Ground state of a quantum tree with five Dirichlet ends

The wires are AB, AD, BC, DE, DG, EF, EH, HI, HJ, IK, AO, BO, CO, CO, IO of length 1. On each, the Hamiltonian is −d²/dx². At an end marked O, ψ = 0. At the vertices A to K, ψ is continuous and its outgoing slopes add up to zero. Bound the lowest level λ₁.

Bounds are rounded outwards (lower ones down, upper ones up), and the tabulated energies are rounded up. Gaps come from the printed bounds.

The total length is 15, and cutting DG, EF, HJ or IK would isolate a part from O, so rearrangement onto an interval with one free end gives λ₁ ≥ π²/900 ≥ 0.0109.

The torsion function w solves −w″ = 1. Its vertex values, named after the vertices, obey Σ(own − neighbour's)/ℓ = Σℓ/2, summed over a vertex's wires, of lengths ℓ:

6A − 2B − 2D = 3
−2A + 6B − 2C = 3
−2B + 6C = 3
−2A + 6D − 2E − 2G = 3
−2D + 6E − 2F − 2H = 3
−2E + 2F = 1
−2D + 2G = 1
−2E + 6H − 2I − 2J = 3
−2H + 6I − 2K = 3
−2H + 2J = 1
−2I + 2K = 1

So (A, B, C, D, E, F, G, H, I, J, K) = (500, 297, 172, 984, 1176, 1249, 1057, 1076, 684, 1149, 757)/146.

wire | ℓ | w, with x from the first end | maximum | ∫w | ∫w²
AB | 1 | 250/73 − 65x/73 − x²/2 | 3.425 at A | 2.813 | 8.07
AD | 1 | 250/73 + 557x/146 − x²/2 | 6.740 at D | 5.166 | 27.60
BC | 1 | 297/146 − 26x/73 − x²/2 | 2.034 at B | 1.689 | 2.92
DE | 1 | 492/73 + 265x/146 − x²/2 | 8.055 at E | 7.481 | 56.10
DG | 1 | 492/73 + x − x²/2 | 7.240 at G | 7.073 | 50.05
EF | 1 | 588/73 + x − x²/2 | 8.555 at F | 8.388 | 70.38
EH | 1 | 588/73 − 27x/146 − x²/2 | 8.055 at E | 7.796 | 60.81
HI | 1 | 538/73 − 319x/146 − x²/2 | 7.370 at H | 6.111 | 37.94
HJ | 1 | 538/73 + x − x²/2 | 7.870 at J | 7.703 | 59.36
IK | 1 | 342/73 + x − x²/2 | 5.185 at K | 5.018 | 25.21
AO | 1 | 250/73 − 427x/146 − x²/2 | 3.425 at A | 1.796 | 4.20
BO | 1 | 297/146 − 112x/73 − x²/2 | 2.034 at B | 1.100 | 1.56
CO | 1 | 86/73 − 99x/146 − x²/2 | 1.178 at C | 0.672 | 0.57
CO | 1 | 86/73 − 99x/146 − x²/2 | 1.178 at C | 0.672 | 0.57
IO | 1 | 342/73 − 611x/146 − x²/2 | 4.685 at I | 2.426 | 7.71

For a positive function, the least value of −w″/w is a lower bound (Barta), so λ₁ ≥ 1/max w ≥ 0.1168. As a trial state, w gives λ₁ ≤ ∫w/∫w² ≈ 65.90/413.1, at most 0.1596.

A bound on λ₂ comes from the trace of the Green function. Between vertices it is the inverse R of the conductance matrix, and 73R has the lower triangle

A: 40
B: 15 33
C: 5 11 28
D: 32 12 4 84
E: 24 9 3 63 102
F: 24 9 3 63 102 175
G: 32 12 4 84 63 63 157
H: 16 6 2 42 68 68 42 94
I: 8 3 1 21 34 34 21 47 60
J: 16 6 2 42 68 68 42 94 47 167
K: 8 3 1 21 34 34 21 47 60 47 133

Setting ψ = 0 at all vertices lowers no level, and reduces Σ1/λₙ by T = Σℓ(Rᵤᵤ + Rᵤᵥ + Rᵥᵥ)/3 = (88 + 156 + 72 + 249 + 325 + 379 + 264 + 201 + 355 + 253 + 40 + 33 + 28 + 28 + 60)/219 = 2531/219. It leaves the lowest levels π² and π². So 1/λ₁ ≤ T + 1/π², or λ₁ ≥ 0.08577, and 1/λ₂ ≤ T + 2/π² − 1/0.1596, or λ₂ ≥ 0.182.

With more digits, the energy of w is 65.904/413.07 ≈ 0.15955, and its variance is 15/413.07 − 0.15955² ≈ 0.01086. Temple's bound is 0.15955 − 0.01086/(0.182 − 0.15955), which leaves nothing. Each further step solves −v″ = w and replaces w by v. The table gives its energy and variance, and Temple's bound both with λ₂ ≥ 0.182 and with λ₂ ≥ 0.55, which an exact count of levels proves.

step | upper | variance | lower, with 0.182 | with 0.55 | smaller gap/upper | time so far
1 | 0.1596 | 0.01086 | no bound | 0.1317 | 17% | <1 ms
2 | 0.1521633 | 0.0001326 | 0.14771 | 0.15182 | 0.23% | 2 ms
3 | 0.15201885 | 2.913×10⁻⁶ | 0.1519216 | 0.1520115 | 0.0048% | 4 ms
4 | 0.15201510 | 8.8×10⁻⁸ | 0.15201216 | 0.15201487 | 0.00015% | 7 ms